Pair creation of bosons on a graph of five sites and five bonds

The a are boson annihilation operators. Enclose the lowest eigenvalue E₀ of
  (a) H = 6a₁†a₁ + 6a₂†a₂ + 7a₃†a₃ + 7a₄†a₄ + 7a₅†a₅ + (a₁a₂ + 2a₁a₃ + 2a₂a₃ − 2a₃a₄ − 2a₄a₅ + h.c.)
  (b) H = 6a₁†a₁ + 6a₂†a₂ + 6a₃†a₃ + 6a₄†a₄ + 6a₅†a₅ + (a₁a₂ + a₁a₃ + a₂a₃ + a₃a₄ + a₄a₅ + h.c.)
  (c) H = 5a₁†a₁ + 5a₂†a₂ + 5a₃†a₃ + 10a₄†a₄ + 10a₅†a₅ + (a₁a₂ − 2a₁a₃ − 2a₂a₃ + a₃a₄ + a₄a₅ + h.c.)

Bounds are rounded outwards (lower ones down, upper ones up). Percentages come from the rounded numbers as printed.

(a) Write |A|² for A†A, and share each pair term between the squares of its two sites:
  |10a₁ + a₂† + 2a₃†|² = 5 + 100a₁†a₁ + a₂†a₂ + 4a₃†a₃ + (10a₁a₂ + 20a₁a₃ + 2a₃†a₂ + h.c.)
  |a₁† + 10a₂ + 2a₃†|² = 5 + a₁†a₁ + 100a₂†a₂ + 4a₃†a₃ + (10a₁a₂ + 2a₃†a₁ + 20a₂a₃ + h.c.)
  |a₁† + a₂† + 6a₃ − a₄†|² = 3 + a₁†a₁ + a₂†a₂ + 36a₃†a₃ + a₄†a₄ + (a₂†a₁ + 6a₁a₃ − a₄†a₁ + 6a₂a₃ − a₄†a₂ − 6a₃a₄ + h.c.)
  |−a₃† + 6a₄ − a₅†|² = 2 + a₃†a₃ + 36a₄†a₄ + a₅†a₅ − (6a₃a₄ − a₅†a₃ + 6a₄a₅ + h.c.)
  |−a₄† + 6a₅|² = 1 + a₄†a₄ + 36a₅†a₅ − (6a₄a₅ + h.c.)
Subtracting these from H with weights 1/20, 1/20, 1/6, 1/6, 1/6 leaves R, where
  60R = −90 + 47a₁†a₁ + 47a₂†a₂ + 26a₃†a₃ + 40a₄†a₄ + 50a₅†a₅ − (10a₂†a₁ + 6a₃†a₁ − 10a₄†a₁ + 6a₃†a₂ − 10a₄†a₂ + 10a₅†a₃ + h.c.).
Its quadratic part is diagonally dominant, hence nonnegative, so E₀ ≥ −3/2 = −1.5.

For an upper bound, take (14 − a₁†a₂† − 2a₁†a₃† − 2a₂†a₃† + 2a₃†a₄† + 2a₄†a₅†)|0⟩. With amplitudes v₀ and vᵢⱼ, pair couplings g and frequencies ω, the energy is 2v₀Σ gᵢⱼvᵢⱼ + Σ (ωᵢ + ωⱼ)vᵢⱼ² over the squared norm. So ⟨H⟩ = [28·(−17) + 12 + 13·4 + 13·4 + 14·4 + 14·4]/213 = −248/213 ≤ −1.1643.

Hence −1.5 ≤ E₀ ≤ −1.1643, a gap of 29% of the trial energy's depth below the vacuum (at 0). Numerically (uncertified) E₀ ≈ −1.3754, so the upper bound has 63% of the slack.

(b) Take
  |10a₁ + a₂† + a₃†|² = 2 + 100a₁†a₁ + a₂†a₂ + a₃†a₃ + (10a₁a₂ + 10a₁a₃ + a₃†a₂ + h.c.)
  |a₁† + 10a₂ + a₃†|² = 2 + a₁†a₁ + 100a₂†a₂ + a₃†a₃ + (10a₁a₂ + a₃†a₁ + 10a₂a₃ + h.c.)
  |a₁† + a₂† + 10a₃ + a₄†|² = 3 + a₁†a₁ + a₂†a₂ + 100a₃†a₃ + a₄†a₄ + (a₂†a₁ + 10a₁a₃ + a₄†a₁ + 10a₂a₃ + a₄†a₂ + 10a₃a₄ + h.c.)
  |a₃† + 10a₄ + a₅†|² = 2 + a₃†a₃ + 100a₄†a₄ + a₅†a₅ + (10a₃a₄ + a₅†a₃ + 10a₄a₅ + h.c.)
  |a₄† + 10a₅|² = 1 + a₄†a₄ + 100a₅†a₅ + (10a₄a₅ + h.c.)
Subtracting these from H with weights 1/20, 1/20, 1/20, 1/20, 1/20 leaves R, where
  20R = −10 + 18a₁†a₁ + 18a₂†a₂ + 17a₃†a₃ + 18a₄†a₄ + 19a₅†a₅ − (a₂†a₁ + a₃†a₁ + a₄†a₁ + a₃†a₂ + a₄†a₂ + a₅†a₃ + h.c.).
Its quadratic part is diagonally dominant, hence nonnegative, so E₀ ≥ −1/2 = −0.5.

For an upper bound, take (12 − a₁†a₂† − a₁†a₃† − a₂†a₃† − a₃†a₄† − a₄†a₅†)|0⟩. So ⟨H⟩ = [24·(−5) + 12 + 12 + 12 + 12 + 12]/149 = −60/149 ≤ −0.4026.

Hence −0.5 ≤ E₀ ≤ −0.4026, a gap of 24% of the trial energy's depth below the vacuum (at 0). Numerically E₀ ≈ −0.4271, so the lower bound has 75% of the slack.

(c) Take
  |8a₁ + a₂† − 2a₃†|² = 5 + 64a₁†a₁ + a₂†a₂ + 4a₃†a₃ + (8a₁a₂ − 16a₁a₃ − 2a₃†a₂ + h.c.)
  |a₁† + 8a₂ − 2a₃†|² = 5 + a₁†a₁ + 64a₂†a₂ + 4a₃†a₃ + (8a₁a₂ − 2a₃†a₁ − 16a₂a₃ + h.c.)
  |−2a₁† − 2a₂† + 8a₃ + a₄†|² = 9 + 4a₁†a₁ + 4a₂†a₂ + 64a₃†a₃ + a₄†a₄ + (4a₂†a₁ − 16a₁a₃ − 2a₄†a₁ − 16a₂a₃ − 2a₄†a₂ + 8a₃a₄ + h.c.)
  |a₃† + 18a₄ + a₅†|² = 2 + a₃†a₃ + 324a₄†a₄ + a₅†a₅ + (18a₃a₄ + a₅†a₃ + 18a₄a₅ + h.c.)
  |a₄† + 18a₅|² = 1 + a₄†a₄ + 324a₅†a₅ + (18a₄a₅ + h.c.)
Subtracting these from H with weights 1/16, 1/16, 1/16, 1/36, 1/36 leaves R, where
  144R = −183 + 99a₁†a₁ + 99a₂†a₂ + 68a₃†a₃ + 131a₄†a₄ + 140a₅†a₅ − (36a₂†a₁ − 18a₃†a₁ − 18a₄†a₁ − 18a₃†a₂ − 18a₄†a₂ + 4a₅†a₃ + h.c.).
Its quadratic part is diagonally dominant, hence nonnegative, so E₀ ≥ −61/48 ≥ −1.2709.

For an upper bound, take (16 − a₁†a₂† + 3a₁†a₃† + 3a₂†a₃† − a₃†a₄† − a₄†a₅†)|0⟩. So ⟨H⟩ = [32·(−15) + 10 + 10·9 + 10·9 + 15 + 20]/277 = −255/277 ≤ −0.9205.

Hence −1.2709 ≤ E₀ ≤ −0.9205, a gap of 38% of the trial energy's depth below the vacuum (at 0). Numerically E₀ ≈ −1.1342, so the upper bound has 61% of the slack.